A particle in a convex heptagon

The vertices are A(0, 0), B(7, 2), C(9, 3), D(7, 7), E(4, 8), F(3, 7) and G(1, 3). Bound the lowest eigenvalue λ of the continuum −∇² with hard walls.

Bounds are rounded outwards (lower ones down, upper ones up), and mean energies are rounded up. Gaps and errors come from the printed bounds.

Each side has a linear function d that vanishes on it, and a point's distance from it is d/|∇d|.

side | function | length | value at (5, 5) | length/distance
AB | d₁ = 7y − 2x | √53 | 25 | 53/25
BC | d₂ = 2y + 3 − x | √5 | 8 | 5/8
CD | d₃ = 21 − 2x − y | 2√5 | 6 | 5/3
DE | d₄ = 28 − x − 3y | √10 | 8 | 5/4
EF | d₅ = x + 4 − y | √2 | 4 | 1/2
FG | d₆ = 2x + 1 − y | 2√5 | 6 | 5/3
GA | d₇ = 3x − y | √10 | 10 | 1

The area is S = 39.5, the perimeter P = 26.199, and the last column adds up to Q = 8.8283. As d₁ + 3d₃ + 4d₆ = 67, the inradius is R ≤ 67/(√53 + 3√5 + 4√5) ≤ 2.922. With j = 2.4048255… the first zero of J₀, the classical inequalities for convex regions give:

name | inequality | bound
Hersch | λ ≥ (π/2R)² | 0.2889
Makai | λ ≥ (πP/4S)² | 0.2713
Faber–Krahn | λ ≥ πj²/S | 0.4599
Pólya–Szegő | λ ≤ j²Q/2S | 0.6463
Pólya | λ ≤ (πP/2S)² | 1.086

Next, |∇ψ|² = (∂yψ)² + (∂xψ)². The longest chords in these directions are (48/7)×(0, 1) (between E and (4, 8/7)) and 8×(1, 0) (between G and C). On a chord t×v, the squared derivative along v costs at least π²/t², so λ ≥ π²(49/2304 + 1/64) ≥ 0.3641.

Barta's bound is the infimum of −∇²φ/φ for a positive φ. With φ = d₁ d₃^0.9 d₄^0.1 d₅^0.3 d₆^0.6 d₇^0.4 that ratio is

0.45/d₃² + 0.9/d₄² + 0.42/d₅² + 1.2/d₆² + 2.4/d₇² + 5.4/(d₁d₃) + 3.8/(d₁d₄) + 5.4/(d₁d₅) + 13.2/(d₁d₆) + 10.4/(d₁d₇) − 0.9/(d₃d₄) + 0.54/(d₃d₅) + 3.24/(d₃d₆) + 3.6/(d₃d₇) − 0.12/(d₄d₅) − 0.12/(d₄d₆) − 1.08/(d₅d₆) − 0.96/(d₅d₇) − 3.36/(d₆d₇).

Exact Bernstein coefficients on 16 triangles show it to be at least 0.365. At (4.8, 4.6), where d = (22.6, 7.4, 6.8, 9.4, 4.2, 6, 9.8), it is 0.3660. This bound is below Faber–Krahn's.

Crouzeix–Raviart elements prove λ₂ ≥ 1.14, so Temple's bound is mean − variance/(1.14 − mean). The trial states are d₁d₂d₃d₄d₅d₆d₇ times a polynomial. The mean energy and variance below belong to the polynomial that is best for Temple, and Rayleigh's upper bound has its own.

degree | terms | mean | variance | Temple | Rayleigh | gap/Rayleigh | time
0 | 1 | 0.6583 | 0.428 | no bound | 0.6583 | – | 5 ms
1 | 3 | 0.6372 | 0.333 | no bound | 0.6267 | – | 7 ms
2 | 6 | 0.6179 | 0.274 | 0.0930 | 0.5754 | 84% | 8 ms
4 | 15 | 0.5995 | 0.24466 | 0.1468 | 0.5528 | 73% | 10 ms
6 | 28 | 0.5914 | 0.2106 | 0.2075 | 0.5440 | 62% | 20 ms
8 | 45 | 0.5811 | 0.18096 | 0.2573 | 0.5404 | 52% | 40 ms

Lehmann–Goerisch with 901 quintic finite-element functions gives 0.5374633 ≤ λ ≤ 0.5374640. Measured from the latter, Temple's error at degree 8 is about 95 times Rayleigh's. At G, with 171.9°, ψ grows as r^1.05, but these polynomials as r².